Moment hierarchy for the transverse-field Ising ferromagnet on a partly triangle-decorated martini lattice, J = (−1, −1, −1, −1), h = 2.5

Spins 1/2 with Pauli matrices X, Y, Z sit on the infinite martini lattice with an extra site joined to both ends of each bond of one kind. Its 2D cell has seven sites (A, B1 to B3, C1 to C3), and B2(−1,1) is B2 shifted by (−1,1) cells. Each cell's twelve bonds form four symmetry classes:
class 1, J₁ = −1: B1–B2(−1,1), B1–B3(0,1), B2–B3(1,0) (original bonds, making triangles)
class 2, J₂ = −1: A–B1, A–B2, A–B3 (original bonds, making three-arm stars)
class 3, J₃ = −1: B1–C1, B2–C2, B3–C3 (making dimers)
class 4, J₄ = −1: A–C1, A–C2, A–C3 (making three-arm stars)
H = Σ J ZᵢZⱼ − h Σ Xᵢ counts each bond once, with h = 2.5. Bound the ground-state energy per site, e.

Bounds and proved ranges are rounded outwards (lower ends down, upper ends up), and a tiny safety margin can shift even round values. Gaps and percentages come from the printed numbers.

Let z₁, z₂, z₃, z₄ be the means of ⟨ZZ⟩ over each class and x(A), x(B), x(C) those of ⟨X⟩ over each letter's sites. Then e = −(3/7)z₁ − (3/7)z₂ − (3/7)z₃ − (3/7)z₄ − (5/14)x(A) − (15/14)x(B) − (15/14)x(C). Squares give a first bound. Products are symmetrized, so that anticommuting strings cancel, and a string outside H is bounded by ±1.
Call A site 0 and B1, B2, B3, C1, C2, C3 sites 1 to 6, with T₁ = Z₀Z₁+Z₀Z₂+Z₀Z₃, T₂ = Z₀Z₄+Z₀Z₅+Z₀Z₆ and T₃ = X₀. For V = −1.2 + 0.2 T₁ + T₃,
  0 ≤ V² = 1.44 − 0.48 T₁ − 2.4 T₃ + 0.04 T₁² + 0.4 T₁T₃ + T₃².
On average T₁ = 3z₂, T₃ = x(A), T₁² ≤ 9, T₁T₃ = 0 and T₃² = 1, so −1.44 z₂ − 2.4 x(A) ≥ −2.8.
Call B1 site 0 and B3(0,1), B2(−1,1), A, C1 sites 1 to 4, with T₁ = Z₀Z₁+Z₀Z₂, T₂ = Z₀Z₃, T₃ = Z₀Z₄ and T₄ = X₀. For V = −1.3 + 0.2 T₁ + 0.3 T₂ + 0.1 T₃ + T₄,
  0 ≤ V² = 1.69 − 0.52 T₁ − 0.78 T₂ − 0.26 T₃ − 2.6 T₄ + 0.04 T₁² + 0.12 T₁T₂ + 0.04 T₁T₃ + 0.4 T₁T₄ + 0.09 T₂² + 0.06 T₂T₃ + 0.6 T₂T₄ + 0.01 T₃² + 0.2 T₃T₄ + T₄².
On average T₁ = 2z₁, T₂ = z₂, T₃ = z₃, T₄ = x(B), T₁² = 2 + 2z₁, T₁T₂ ≤ 2, T₁T₃ ≤ 2, T₁T₄ = 0, T₂² = 1, T₂T₃ = z₄, T₂T₄ = 0, T₃² = 1, T₃T₄ = 0 and T₄² = 1, so −0.96 z₁ − 0.78 z₂ − 0.26 z₃ + 0.06 z₄ − 2.6 x(B) ≥ −3.19.
Call C1 site 0 and B1, A sites 1 to 2, with T₁ = Z₀Z₁, T₂ = Z₀Z₂ and T₃ = X₀. For V = −1.2 + 0.3 T₁ + 0.4 T₂ + T₃,
  0 ≤ V² = 1.44 − 0.72 T₁ − 0.96 T₂ − 2.4 T₃ + 0.09 T₁² + 0.24 T₁T₂ + 0.6 T₁T₃ + 0.16 T₂² + 0.8 T₂T₃ + T₃².
On average T₁ = z₃, T₂ = z₄, T₃ = x(C), T₁² = 1, T₁T₂ = z₂, T₁T₃ = 0, T₂² = 1, T₂T₃ = 0 and T₃² = 1, so 0.24 z₂ − 0.72 z₃ − 0.96 z₄ − 2.4 x(C) ≥ −2.69.
Multiplying by 0.1488, 0.4121 and 25/56 and adding gives e ≥ −2.93214 + R, with the remainder R = −0.03296 z₁ − 0.000005 z₂ + 0.000004 z₃ − 0.02473 z₄ − 0.00003 x(A) + 0.00004 x(B) (rounded away from zero). Since z₁ ≤ 1, z₂ ≤ 1, z₃ ≥ −1, z₄ ≤ 1, x(A) ≤ 1 and x(B) ≥ −1, R ≥ −0.05777. So e ≥ −2.9900.

Any state bounds e from above. These repeat a unit along the given cell vectors, perhaps with commuting or disjoint gates on top, so that interval arithmetic can evaluate them on the infinite lattice.
optimized unit | repeated by | e ≤
seven unentangled spins | (1,0) (0,1) | −2.6833
seven spins with 12 commuting gates exp(−iθSᶻSᶻ), one a bond, in local axes | (1,0) (0,1) | −2.7198
one 15-site and one 13-site cluster | (2,−2) (1,1) | −2.7159
one 15-site and one 13-site cluster joined by four 4-site gates | (2,0) (0,2) | −2.7287

The matrix ⟨P†Q⟩ over any list of operators is positive semidefinite in every state. A ground state averaged over symmetries keeps its energy, so entries can be equated under translations and 6 point operations, and many vanish or coincide by spin symmetries and time reversal. Optimizing over the remaining entries, or moments, is a semidefinite program, whose dual certificate is verified in interval arithmetic. Lists are centred on A, B1 and C1, with 1 included, and reach is the sum of an operator's sites' distances from the centre, in bonds. For example, with A, B1, C1, B2 as sites 0 to 3, the matrix's real part includes
P \ Q | Z₀ | Z₁ | Z₂ | Z₃ | iY₀
Z₀ | 1 | z₂ | z₄ | z₂ | x(A)
Z₁ | z₂ | 1 | z₃ | ⟨Z₁Z₃⟩ | 0
Z₂ | z₄ | z₃ | 1 | ⟨Z₂Z₃⟩ | 0
Z₃ | z₂ | ⟨Z₁Z₃⟩ | ⟨Z₂Z₃⟩ | 1 | 0
iY₀ | x(A) | 0 | 0 | 0 | 1

rung | operators added (how many at each centre) | moments | e ≥ | relative gap to −2.7287 | seconds
1 | X, Y, Z to reach 1 (21+15+9); H's own bond strings to reach 1 (6+4+2) | 42 | −2.8219 | 3.4% | <0.1
2 | X, Y, Z to reach 2 (39+39+27); H's own bond strings to reach 3 (15+14+9) | 170 | −2.7841 | 2.0% | 0.1
3 | other Pauli strings on bonds to reach 2 (72+48+24) | 485 | −2.7588 | 1.1% | 0.3
4 | products of spins two steps apart to reach 2 (162+108+54) | 1384 | −2.7522 | 0.86% | 2
5 | X, Y, Z to reach 4 (147+123+99); H's own bond strings to reach 4 (18+18+12); other Pauli strings on bonds to reach 3 (120+112+72) | 4230 | −2.7411 | 0.45% | 23
Three-spin products live on connected triples.

Starting from rung 4's −2.7522, each group of operators is either dropped or extended by one shell, and the extensions' gains were used to choose rung 5:
operators | e ≥ if dropped | next reach (how many) | moments | e ≥ if extended
X, Y, Z | −2.7532 | 3 (75+75+51) | 2121 | −2.7452
H's own bond strings | −2.7532 | 4 (18+18+12) | 1484 | −2.7521
other Pauli strings on bonds | −2.7565 | 3 (120+112+72) | 2252 | −2.7498
products of spins two steps apart | −2.7588 | 3 (216+180+108) | 2433 | −2.7511
three-spin products | absent | 2 (405+162+27) | 1752 | −2.7505
Dropping products of spins two steps apart costs most, 0.0066 or 28% of that rung's gap. Of the extensions that were run, that of X, Y, Z gains most, 0.007 or 30% of that rung's gap.

Rung 5 raises the −2.9900 worked out above to −2.7411, with a separate certificate that isn't printed. So −2.7411 ≤ e ≤ −2.7287, which is 0.0454 to 0.0578 below the unentangled state's −2.6833. Quantum Monte Carlo on 1008 sites at temperature 1/10 gives an uncertified −2.7312 ± 0.0006. Minimizing and maximizing a mean under rung 4 and e ≤ −2.7287 bounds it too.
symmetry-averaged mean | rung 5, uncertified | best trial state | proved range
z₁ | 0.447 | 0.454 | 0.220 to 0.655
z₂ | 0.476 | 0.490 | 0.253 to 0.678
z₃ | 0.370 | 0.374 | not run
z₄ | 0.385 | 0.392 | not run
x(A) | 0.693 | 0.675 | not run
x(B) | 0.769 | 0.755 | not run
x(C) | 0.887 | 0.883 | 0.777 to 0.962
ZZ on A–B1(0,−1) (2 steps) | 0.395 | not run | 0.130 to 0.659
ZZ on A–C1(0,−1) (3 steps) | 0.267 | not run | 0.039 to 0.522
ZZ on A–A(1,0) (3 steps) | 0.418 | not run | 0.041 to 0.797
ZZ on A–B1(1,0) (4 steps) | 0.372 | not run | not run
ZZ on A–C1(1,0) (4 steps) | 0.260 | not run | not run

At other values of h, rung 4 and a state with commuting gates, its repeating unit and angles chosen afresh for each row, give these bounds, beside some of the rung's uncertified means:
h | e ≥ | e ≤ | relative gap | x(A) | x(B) | x(C) | ZZ on A–B1(0,−1)
1 | −1.8845 | −1.8839 | 0.032% | 0.19 | 0.26 | 0.46 | 0.95
1.5 | −2.0931 | −2.0891 | 0.19% | 0.32 | 0.42 | 0.64 | 0.86
2 | −2.3824 | −2.3681 | 0.60% | 0.49 | 0.60 | 0.78 | 0.68
3 | −3.1849 | −3.1572 | 0.88% | 0.84 | 0.89 | 0.95 | 0.20
3.5 | −3.6486 | −3.6342 | 0.40% | 0.90 | 0.93 | 0.97 | 0.11
4.5 | −4.6088 | −4.6033 | 0.12% | 0.95 | 0.97 | 0.98 | 0.04